Weighted clusters for the spin-1 bilinear-biquadratic model on the anisotropic honeycomb lattice, J = (1, 0.2), b = 1.5

Spins 1 sit on the infinite anisotropic honeycomb lattice. Its 2D cell has two sites (A1, A2), and A2(−1,0) is A2 shifted by (−1,0) cells. Each cell's three bonds form two symmetry classes:
class 1, J₁ = 1: A1–A2, A1–A2(−1,0) (making chains)
class 2, J₂ = 0.2: A1–A2(0,−1) (making dimers)
H = Σ J [Sᵢ·Sⱼ + b (Sᵢ·Sⱼ)²] counts each bond once, with b = 1.5 and ħ = 1. Bound the ground-state energy per site, e.

Bounds are rounded outwards (lower ones down, upper ones up). Unless stated otherwise, gaps and percentages come from the printed numbers.

Let c₁, c₂ be the means of ⟨S·S⟩ over each class and q₁, q₂ those of ⟨(S·S)²⟩ over each class. Then e = c₁ + 0.1 c₂ + 1.5 q₁ + 0.15 q₂. One bond has S·S = −2, −1, 1 at total spin 0, 1, 2, with levels 4, 0.5, 2.5 in class 1; 0.8, 0.1, 0.5 in class 2. Term by term, e ≥ 0.5 + (1/2) × 0.1 = 0.5500.

Any state bounds e from above. These repeat a unit along the given cell vectors, perhaps with commuting or disjoint gates on top, so that interval arithmetic can evaluate them on the infinite lattice.
optimized unit | repeated by | e ≤
two unentangled spins | (1,0) (0,1) | 1.65 + 10⁻⁶
one 10-site cluster | (2,1) (1,−2) | 1.0918
two 10-site clusters joined by two 3-site gates | (4,−2) (1,2) | 1.0619

For Anderson's cluster bound, spread one cell's total couplings, 2 for c₁, 0.2 for c₂, 3 for q₁ and 0.3 for q₂, over the matching terms in a cluster, to make an operator W. Averaged over its symmetry copies, ⟨W⟩ = 2e in the ground state, so e ≥ λ/2 for its lowest eigenvalue λ. The weights can be tuned, and other terms added with weights that cancel over equivalent places, since neither changes that average. These are six of 32 clusters tried with tuned weights, each the best trade-off of bound and simplicity in its size range, except V, picked as a weaker contrast:
I, A1 with its three neighbours: A1, A2(0,−1), A2, A2(−1,0)
II, a class-2 bond with three of its four neighbours: A1, A2(0,−1), A1(0,−1), A1(1,−1), A2(−1,0)
III, A1 with its three neighbours and two further sites: A1, A2(0,−1), A2, A2(−1,0), A1(1,0), A1(−1,0)
IV, A1 with its three neighbours and four further sites: A1, A2(0,−1), A2, A2(−1,0), A1(1,0), A1(−1,0), A2(1,0), A2(−2,0)
V, a hexagon with two of its six neighbours: A1, A2, A1(1,0), A2(1,−1), A1(1,−1), A2(0,−1), A1(0,1), A2(1,−2)
VI, A1 with its three neighbours and six further sites: A1, A2(0,−1), A2, A2(−1,0), A1(0,1), A1(−1,1), A1(1,0), A1(−1,0), A2(1,0), A2(−2,0)

The table has certified lower bounds on e, with the number of free weights in brackets. The gap is from a row's best bound to the best trial state's energy, relative to 1.1381, that state's depth below the infinite-temperature energy 2.2.
cluster | sites | bonds by class | equal weights | tuned weights | added pair terms | added four-site terms | gap | seconds
I | 4 | 2+1 | 0.6912 | none free | none free | none free | 33% | <0.1
II | 5 | 3+1 | 0.6907 | 0.6912 (4) | 0.6912 (8) | 0.6912 (9) | 33% | <0.1
III | 6 | 4+1 | 0.8713 | 0.9138 (2) | 0.9167 (4) | none free | 13% | 0.1
IV | 8 | 6+1 | 0.8598 | 0.9347 (4) | 0.9384 (12) | 0.9430 (30) | 10% | 2
V | 8 | 4+4 | 0.6938 | 0.6943 (2) | 0.6962 (4) | none free | 32% | 0.5
VI | 10 | 6+3 | 0.9105 | 0.9563 (6) | 0.9619 (26) | not run | 8.8% | 33
On VI, tuned weights close 30% of the gap from 0.9105 and added pair terms 3.7%. The 6 sites of III beat the 8 of V by 0.2205.

Number the sites of VI from 1 to 10. Each row's terms share its weight evenly.
for | terms | equal weight | mean in a ground state of that W | tuned weight
c₁ | 1–3, 1–4 | 2/3 | −0.585 | 1.07
c₁ | 3–7, 4–8 | 2/3 | −0.764 | 0.67
c₁ | 7–9, 8–10 | 2/3 | −0.934 | 0.26
c₂ | 1–2 | 1/15 | −0.520 | 0.04
c₂ | 3–5, 4–6 | 2/15 | −0.129 | 0.16
q₁ | 1–3, 1–4 | 1 | 1.039 | 1.58
q₁ | 3–7, 4–8 | 1 | 1.019 | 1.07
q₁ | 7–9, 8–10 | 1 | 1.003 | 0.35
q₂ | 1–2 | 0.1 | 1.066 | 0.07
q₂ | 3–5, 4–6 | 0.2 | 1.139 | 0.23
Equal weights let c₁ be −0.934 on 7–9 but −0.585 on the equivalent 1–3. Tuning gives these two terms the weights 0.13 and 0.54, and both means become −0.738 in a mixture of the tuned W's lowest states. For total Sᶻ = 0, 1, 2, 3, 4, W's lowest levels are 1.9126, 1.9131, 1.9137, 1.9194, 1.9315, and no other sector goes below the least of them. With these rounded weights, interval Cholesky factorization proves W ≥ 1.9126, so e ≥ 0.9563.

That optimum still tells apart operators that the lattice makes equivalent. Added terms equalize the sets (a), (b) and (c) in turn, each the best of up to four tried, using four of the 20 further free weights.
set | added terms | mean just before its turn | weight
(a) | S·S on 2–9, 2–10 | −0.449 | −0.02
(a) | S·S on 5–8, 6–7 | −0.056 | 0.02
(b) | S·S on 2–7, 2–8 | −0.005 | 0
(b) | S·S on 3–6, 4–5 | 0.025 | 0.01
(b) | S·S on 5–9, 6–10 | −0.328 | −0.01
(c) | (S·S)² on 2–9, 2–10 | 1.100 | −0.03
(c) | (S·S)² on 5–8, 6–7 | 1.214 | 0.03
The ten earlier weights are now 1.06, 0.67, 0.27, 0.07, 0.13, 1.56, 1.05, 0.39, 0.12, 0.18. With this rounding, W ≥ 1.9196, so e ≥ 0.9598, a gain of 0.0035. With unrounded weights, the three steps bring 45%, 27% and 28% of the gain. The table's 0.9619 comes from a separate certificate, with all 26 free weights tuned to seven decimals.

The best lower bound is the table's entry for VI with added pair terms, whose certificate isn't printed. So 0.9619 ≤ e ≤ 1.0619, which is 0.5881 to 0.6881 below the unentangled state's 1.65. Diagonalizing 12 sites with periods (2,−2) (1,2) gives an uncertified 0.9424, which the lower bound rules out for the infinite lattice.
uncertified mean | optimum of cluster VI | best trial state | difference × coefficient in e
c₁ | −0.7348 | −0.6806 | 0.0542
c₂ | −0.1411 | −0.0056 | 0.0136
q₁ | 1.0222 | 1.0320 | 0.0147
q₂ | 1.1836 | 1.3007 | 0.0176
The last column adds up to 0.1001, which differs from cluster VI's gap of 0.1000 owing to rounding.

Retuning cluster IV, without added terms, at other values of b gives these bounds, beside its uncertified means:
b | e ≥ | c₁ | c₂ | q₁ | q₂
0 | −1.4898 | −1.39 | −0.98 | 2.45 | 1.98
0.5 | −0.3291 | −1.13 | −0.61 | 1.56 | 1.59
1 | 0.3575 | −0.79 | −0.38 | 1.07 | 1.21
2 | 1.4977 | −0.72 | −0.26 | 1.01 | 1.09
2.5 | 2.0560 | −0.70 | −0.24 | 1.01 | 1.07
3.5 | 3.1664 | −0.69 | −0.23 | 1.00 | 1.05
Used as a trial state at another b, the original ground state has energy e + (q₁ + 0.1 q₂)(b − 1.5), which can't be below that row's bound. Since e ≤ 1.0619, b = 0.5 gives q₁ + 0.1 q₂ ≤ (−0.3291 − 1.0619)/(−1) ≤ 1.391.